Coupled CH₃ and CD₃ tops in N-iododimethylamine

In N-iododimethylamine (SMILES CN(C)I), top 1 is a CH₃ on N and top 2 a CD₃ on N. Let φᵢ be top i's angle from the potential's minimum, right-handed about the bond that points out to it. With pᵢ = −i∂/∂φᵢ, yᵢ = 1 − cos 3φᵢ and sᵢ = sin 3φᵢ, the model on the torus is, in cm⁻¹,

H = 5.34p₁² + 2.74p₂² + 867y₁ + 867y₂ − 18y₁y₂ − 37s₁s₂.

The potential was fitted to MP2/def2-TZVP energies of relaxed structures (rms error 30 cm⁻¹), and the kinetic terms come from the moments of inertia; the rounded numbers define H. Each pᵢ is conserved modulo 3. Let E(σ₁,σ₂) be the lowest level with pᵢ ≡ σᵢ, and bound E(0,0), E(1,0), E(0,1), E(1,1) and E(1,−1) well enough to order them. All claims are about this model, not about experiment.

Bounds, including derived ones and the separated tops' levels, are rounded outwards (lower ones down, upper ones up), unless marked ≈. The percentage comes from the printed numbers.

First separate the tops, using −18y₁y₂ ≥ −9(y₁² + y₂²) and −37s₁s₂ ≥ −18.5(s₁² + s₂²), with y² = 2y − s². Then H ≥ h₁ + h₂, with h₁ = 5.34p₁² + 849y₁ − 9.5s₁² and h₂ = 2.74p₂² + 849y₂ − 9.5s₂². Plane waves with a bounded tail give their two lowest levels from below: h₁ has 138.351 and 408.997 for σ = 0, and 138.351 and 408.997 for σ = ±1; h₂ has 99.699 and 296.064 for σ = 0, and 99.699 and 296.064 for σ = ±1. The sum of the two tops' lowest levels bounds a sector's lowest level. The smaller sum with one top excited, β, bounds its next level.

In every sector the separable bound is 238.05, and β = 434.415.

Against the upper bound E(0,0) ≤ 242.961679 found below, this is 4.91 too low (2.0% of E(0,0), in 400 ms), whereas the product state closest to the last Ritz vector below gives E(0,0) ≤ 243.008, 0.046 higher. Switching on one coupling at a time (uncertified), −18y₁y₂ moves the level by −0.090 and leaves a slack of 0.18; −37s₁s₂ moves the level by −0.046 and leaves a slack of 4.7.

In waves with pᵢ = σᵢ + 3kᵢ, the diagonal is the kinetic energy plus 1716, and the elements for a step in (p₁, p₂) are −424.5 for ±(3, 0), −424.5 for ±(0, 3), 4.75 for ±(3, 3) and −13.75 for ±(3, −3). Keep |kᵢ| ≤ M. The Ritz vector's mean and variance, evaluated exactly, go into Temple's inequality with β. In the table it first beats the separable bound at M = 5, where it is 243.116 − 225.64/(434.415 − 243.116) ≈ 241.94 for E(0,0). Differences between sectors are taken before the levels' bounds are rounded.

M | E(0,0) | E(1,0) − E(0,0) | E(0,1) − E(0,0) | E(1,1) − E(1,−1) | time
1 | no bound | no bound | no bound | no bound | 9 ms
2 | [−77, 311] | [−400, 391] | [−394, 390] | [−412, 412] | 20 ms
3 | [191, 256] | [−67, 65] | [−66, 65] | [−71, 71] | 40 ms
4 | [234, 245] | [−11, 11] | [−12, 11] | [−13, 13] | 60 ms
5 | [241.9, 243.2] | [−1.3, 1.2] | [−1.5, 1.3] | [−1.6, 1.6] | 90 ms
6 | [242.879, 242.972] | [−0.10, 0.10] | [−0.13, 0.10] | [−0.14, 0.14] | 100 ms
7 | [242.9572, 242.9622] | [−0.0050, 0.0049] | [−0.008, 0.006] | [−0.008, 0.008] | 200 ms
8 | [242.96151, 242.96170] | [−0.00019, 0.00018] | [−0.00030, 0.00019] | [−0.00031, 0.00031] | 200 ms
9 | [242.961673, 242.961679] | [−4.6×10⁻⁶, 4.8×10⁻⁶] | [−9×10⁻⁶, 5×10⁻⁶] | [−9×10⁻⁶, 9×10⁻⁶] | 300 ms
10 | [242.961678, 242.961679] | [0.3×10⁻⁷, 2.1×10⁻⁷] | [−1.8×10⁻⁷, 1.0×10⁻⁷] | [−1.9×10⁻⁷, 1.9×10⁻⁷] | 500 ms
11 | [242.961678, 242.961679] | [1.205×10⁻⁷, 1.230×10⁻⁷] | [−2.7×10⁻⁹, 1.3×10⁻⁹] | [−2.8×10⁻⁹, 2.8×10⁻⁹] | 400 ms
12 | [242.961678, 242.961679] | [1.2176×10⁻⁷, 1.2179×10⁻⁷] | [−2.2×10⁻¹¹, 2.1×10⁻¹¹] | [−3.1×10⁻¹¹, 3.1×10⁻¹¹] | 700 ms
13 | [242.961678, 242.961679] | [1.2177×10⁻⁷, 1.2178×10⁻⁷] | [7.55×10⁻¹², 7.92×10⁻¹²] | [−2.6×10⁻¹³, 2.6×10⁻¹³] | 800 ms

The sign of E(1,0) − E(0,0) is fixed at M = 10, the sign of E(0,1) − E(0,0) is fixed at M = 13 and the sign of E(1,1) − E(1,−1) stays open. The splitting E(1,0) − E(0,0) is 3.6505 to 3.6509 kHz. For independent tops the splittings would add; here the mean of E(1,±1) departs from that by an amount in [−3.6×10⁻¹³, 3.6×10⁻¹³].

Gaps and ratios use the printed bounds unless stated. Intermediate decimals and uncertified values are each rounded from full precision. The conclusions use the row M = 13.